Casimir inequalities for a spin-1 Heisenberg strip with five sites and two triangles per cell

Each cell n ∈ ℤ has spins aₙ, bₙ, cₙ, dₙ and fₙ of length 1 (ħ = 1), and

H = Σₙ [aₙ·bₙ + aₙ·cₙ + bₙ·dₙ + cₙ·dₙ + bₙ·cₙ + cₙ·fₙ + fₙ·bₙ₊₁].

Bound the ground-state energy per cell, e, in exact rationals by adding angular momenta.

Bounds and percentage ranges are rounded outwards (lower ends down, upper ends up), but a fraction's decimal after ≈ is rounded to the nearest. The gap and percentages come from the printed bounds.

Averaged over n, let x = ⟨aₙ·bₙ + aₙ·cₙ + bₙ·dₙ + cₙ·dₙ⟩/4, y = ⟨bₙ·cₙ⟩ and z = ⟨cₙ·fₙ + fₙ·bₙ₊₁⟩/2, so that e = 4x + y + 2z. A block here is two groups of spins, with one coupling inside each and one between them. The pairs in a group of total length A add up to [A(A + 1) − Σs(s + 1)]/2, and groups of lengths A ≥ B have a scalar product in [−B(A + 1), AB]. A block's lowest level, averaged over its images under the lattice's symmetries, is a linear inequality on the means, and a linear program combines these.

Single bonds give x ≥ −2, y ≥ −2 and z ≥ −2, so e ≥ −8 − 2 − 4 = −14.

Blocks of three spins:
- With b₁ + c₁ of length 0, 1 or 2, 2 a₁·(b₁ + c₁) + b₁·c₁ is at least 0 − 2 = −2, −4 − 1 = −5 or −6 + 1 = −5, so 4x + y ≥ −5 (the last optimum had −10).
- f₁·(c₁ + b₂) ≥ −1×(2 + 1), so z ≥ −3/2 (was −2).
Then e = (4x + y) + 2z ≥ −5 − 3 = −8. An optimal point is x = −1, y = −1, z = −3/2.

Blocks of four spins:
- With b₁ + c₁ of length 0, 1 or 2, 2 (a₁ + d₁)·(b₁ + c₁) + 3 b₁·c₁ is at least 0 − 6 = −6, −6 − 3 = −9 or −12 + 3 = −9, so 8x + 3y ≥ −9 (was −11).
- c₁·(a₁ + d₁ + f₁) ≥ −1×(3 + 1), so 2x + z ≥ −4.
Then e = (1/3)(8x + 3y) + (2/3)(2x + z) + (4/3)z ≥ −3 − 8/3 − 2 = −23/3 ≈ −7.6667. An optimal point is x = −5/4, y = 1/3, z = −3/2. Such blocks of five or six gain nothing in x, y and z alone.

Bring in the uncoupled p = ⟨aₙ·fₙ + dₙ·fₙ + fₙ·aₙ₊₁ + fₙ·dₙ₊₁⟩/4, q = ⟨aₙ·dₙ⟩ and r = ⟨bₙ·fₙ + fₙ·cₙ₊₁⟩/2, which must cancel in the end:
- With a₁ + b₁ + d₁ + f₁ of length 0, 1, 2, 3 or 4, 3 c₁·(a₁ + b₁ + d₁ + f₁) + a₁·b₁ + a₁·d₁ + a₁·f₁ + b₁·d₁ + b₁·f₁ + d₁·f₁ is at least −4, −9, −10, −10 or −9, so 8x + 3y + 3z + 2p + q + r ≥ −10.
- With b₂ + c₂ of length 0, 1 or 2, 2 (b₂ + c₂)·(f₁ + a₂ + d₂ + f₂) + 5 b₂·c₂ is at least 0 − 10 = −10, −10 − 5 = −15 or −20 + 5 = −15, so 8x + 5y + 4z + 4r ≥ −15.
- With a₁ + d₁ + f₁ of length 0, 1, 2 or 3, 3 c₁·(a₁ + d₁ + f₁) + a₁·d₁ + a₁·f₁ + d₁·f₁ is at least 0 − 3 = −3, −6 − 2 = −8, −9 + 0 = −9 or −12 + 3 = −9, so 6x + 3z + 2p + q ≥ −9.
- With a₁ + b₁ + d₁ of length 0, 1, 2 or 3, −2 f₁·(a₁ + b₁ + d₁) + a₁·b₁ + a₁·d₁ + b₁·d₁ is at least 0 − 3 = −3, −2 − 2 = −4, −4 + 0 = −4 or −6 + 3 = −3, so 2x − 4p + q − 2r ≥ −4.
- a₁·d₁ ≤ 1×1, so q ≤ 1.
Then e = (16/63)(8x + 3y + 3z + 2p + q + r) + (1/21)(8x + 5y + 4z + 4r) + (4/21)(6x + 3z + 2p + q) + (2/9)(2x − 4p + q − 2r) + (10/21)z − (2/3)q ≥ −160/63 − 5/7 − 12/7 − 8/9 − 5/7 − 2/3 = −152/21 ≈ −7.2381. An optimal point is x = −26/21, y = 5/7, z = −3/2, p = 27/28, q = 1, r = −2/3.

All two-group blocks of up to six among seven consecutive spins (ordered a₁, b₁, c₁, d₁, f₁, a₂, …), with 15 unknowns, give e ≥ −65/9 ≈ −7.2222 from 7 inequalities, a separate certificate that is not printed. The uncoupled p, q and r were picked with hindsight, by trying subsets of the means in this program's certificate.

From above, take products of blocks in which two groups at full length are coupled to their least total spin. The projection theorem gives the moments, and a bond between blocks has their product. Periods of 1 and 2 cells were searched.
- Single spins, repeated every cell: point a₁, d₁, f₁ up and b₁, c₁ down. Then x = −1, y = 1 and z = −1, so e ≤ −5.
- Pairs: nothing lower was found.
- Up to five spins, repeated every two cells: couple a₁ + d₁ (spin 2) with b₁ to total spin 1, pointing up, so that, for example, ⟨a₁·b₁⟩ = −3/2, ⟨aᶻ₁⟩ = 3/4 and ⟨bᶻ₁⟩ = −1/2; likewise c₁ + b₂ with f₁, pointing down; couple a₂ + d₂ + f₂ (spin 3) with c₂ to total spin 2, pointing up, so that, for example, ⟨a₂·c₂⟩ = −4/3, ⟨aᶻ₂⟩ = 8/9 and ⟨cᶻ₂⟩ = −2/3. Then x = (−2×3/2 − 2×2/3 − 2×9/16 − 2×4/3)/8 = −65/64, y = (3/8 + 1/2)/2 = 7/16 and z = (−2×3/2 − 4/3 − 4/9)/4 = −43/36, so e ≤ −433/72 ≈ −6.0139.

Numerically, weighted clusters of 8 spins certify e ≥ −7.073 (0.2 s for the best cluster tried), and a matrix-product state of bond dimension 32 certifies e ≤ −6.935 (1 s). The gap between the rational bounds −65/9 (from all two-group blocks) and −433/72 is 1.21, about 17% of |e| ≈ 6.935. By the numerical bounds, the rational lower bound's own error is 12 to 24% of that gap.

The matrix-product state has x = −1.242, y = 0.677, z = −1.322, p = 0.783, q = 1.000 and r = −0.463 (uncertified). Its excess over −152/21, which includes its own error, is the sum of each inequality's slack times its multiplier:

inequality | slack | multiplier | product
8x + 3y + 3z + 2p + q + r ≥ −10 | 0.232 | 16/63 | 0.059
8x + 5y + 4z + 4r ≥ −15 | 1.309 | 1/21 | 0.062
6x + 3z + 2p + q ≥ −9 | 0.148 | 4/21 | 0.028
2x − 4p + q − 2r ≥ −4 | 0.310 | 2/9 | 0.069
z ≥ −3/2 | 0.178 | 10/21 | 0.085
q ≤ 1 | 0.000 | 2/3 | 0.000

These products, from the rounded means, add up to 0.303.

With coupling J on the z bonds, e = 4x + y + 2Jz. Leaving out the uncoupled pairs, the inequalities above give:

J | optimal x, y, z | e ≥
0 to 1/3 | −3/2, 1, −1 | −5 − 2J
1/3 to 4 | −5/4, 1/3, −3/2 | −14/3 − 3J